Supersymmetric fermions on a graph of six sites and seven bonds

Spinless fermions may not occupy both ends of a bond, and the bonds are 1–2, 1–3, 2–3, 3–4, 4–5, 4–6, 5–6. Pᵢ projects on the states with all neighbours of i empty, and H = Σᵢ λᵢ²Pᵢ + Σ λᵢλⱼ(Pᵢc†ᵢcⱼPⱼ + h.c.), the second sum over bonds. Find the lowest eigenvalue E₀, and the particle numbers N at which it occurs, for
  (a) λ = (3, 3, 2, 2, 3, 3)
  (b) λ = (1, 1, 3, 3, 1, 1)
  (c) λ = (1, 1, 3, 1, 1, 1)
  (d) λ = (2, 2, 3, 3, 2, 2)

(a) Q = Σ λᵢcᵢPᵢ has Q² = 0 and QQ† + Q†Q = H. So H ≥ 0, and Q pairs every state of positive energy with one of the other parity. Counting configurations by N gives Witten's index 1 − 6 + 8 = 3, so E₀ = 0. With kets listing the occupied sites, created in ascending order, Q|i⟩ = λᵢ|∅⟩ and
  Q|14⟩ = −2|1⟩ + 3|4⟩; Q|15⟩ = −3|1⟩ + 3|5⟩; Q|16⟩ = −3|1⟩ + 3|6⟩; Q|24⟩ = −2|2⟩ + 3|4⟩; Q|25⟩ = −3|2⟩ + 3|5⟩; Q|26⟩ = −3|2⟩ + 3|6⟩; Q|35⟩ = −3|3⟩ + 2|5⟩; Q|36⟩ = −3|3⟩ + 2|6⟩
On N = 1 to 2, Q has the ranks 1, 5, whatever the λ, as rescaling each ket by the product of its λᵢ shows. A sector has as many zero-energy states as configurations, minus the ranks of Q into it and out of it. At N = 2 the number of zero-energy states is 8 − 5 = 3, such as 3|14⟩ − 2|15⟩ − 3|24⟩ + 2|25⟩. On that state Q gives the coefficients −6 + 6 on |1⟩, 6 − 6 on |2⟩, 9 − 9 on |4⟩, −6 + 6 on |5⟩, and Q† finds no free site. All these sums vanish. So E₀ = 0, and it occurs only at N = 2.

(b) Now
  Q|14⟩ = −3|1⟩ + |4⟩; Q|15⟩ = −|1⟩ + |5⟩; Q|16⟩ = −|1⟩ + |6⟩; Q|24⟩ = −3|2⟩ + |4⟩; Q|25⟩ = −|2⟩ + |5⟩; Q|26⟩ = −|2⟩ + |6⟩; Q|35⟩ = −|3⟩ + 3|5⟩; Q|36⟩ = −|3⟩ + 3|6⟩
On N = 1 to 2, Q has the ranks 1, 5. At N = 2 the number of zero-energy states is 8 − 5 = 3, such as |14⟩ − 3|15⟩ − |24⟩ + 3|25⟩. On that state Q gives the coefficients −3 + 3 on |1⟩, 3 − 3 on |2⟩, 1 − 1 on |4⟩, −3 + 3 on |5⟩, and Q† finds no free site. All these sums vanish. So E₀ = 0, and it occurs only at N = 2.

(c) Now
  Q|14⟩ = −|1⟩ + |4⟩; Q|15⟩ = −|1⟩ + |5⟩; Q|16⟩ = −|1⟩ + |6⟩; Q|24⟩ = −|2⟩ + |4⟩; Q|25⟩ = −|2⟩ + |5⟩; Q|26⟩ = −|2⟩ + |6⟩; Q|35⟩ = −|3⟩ + 3|5⟩; Q|36⟩ = −|3⟩ + 3|6⟩
On N = 1 to 2, Q has the ranks 1, 5. At N = 2 the number of zero-energy states is 8 − 5 = 3, such as |14⟩ − |15⟩ − |24⟩ + |25⟩. On that state Q gives the coefficients −1 + 1 on |1⟩, 1 − 1 on |2⟩, 1 − 1 on |4⟩, −1 + 1 on |5⟩, and Q† finds no free site. All these sums vanish. So E₀ = 0, and it occurs only at N = 2.

(d) Now
  Q|14⟩ = −3|1⟩ + 2|4⟩; Q|15⟩ = −2|1⟩ + 2|5⟩; Q|16⟩ = −2|1⟩ + 2|6⟩; Q|24⟩ = −3|2⟩ + 2|4⟩; Q|25⟩ = −2|2⟩ + 2|5⟩; Q|26⟩ = −2|2⟩ + 2|6⟩; Q|35⟩ = −2|3⟩ + 3|5⟩; Q|36⟩ = −2|3⟩ + 3|6⟩
On N = 1 to 2, Q has the ranks 1, 5. At N = 2 the number of zero-energy states is 8 − 5 = 3, such as 2|14⟩ − 3|15⟩ − 2|24⟩ + 3|25⟩. On that state Q gives the coefficients −6 + 6 on |1⟩, 6 − 6 on |2⟩, 4 − 4 on |4⟩, −6 + 6 on |5⟩, and Q† finds no free site. All these sums vanish. So E₀ = 0, and it occurs only at N = 2.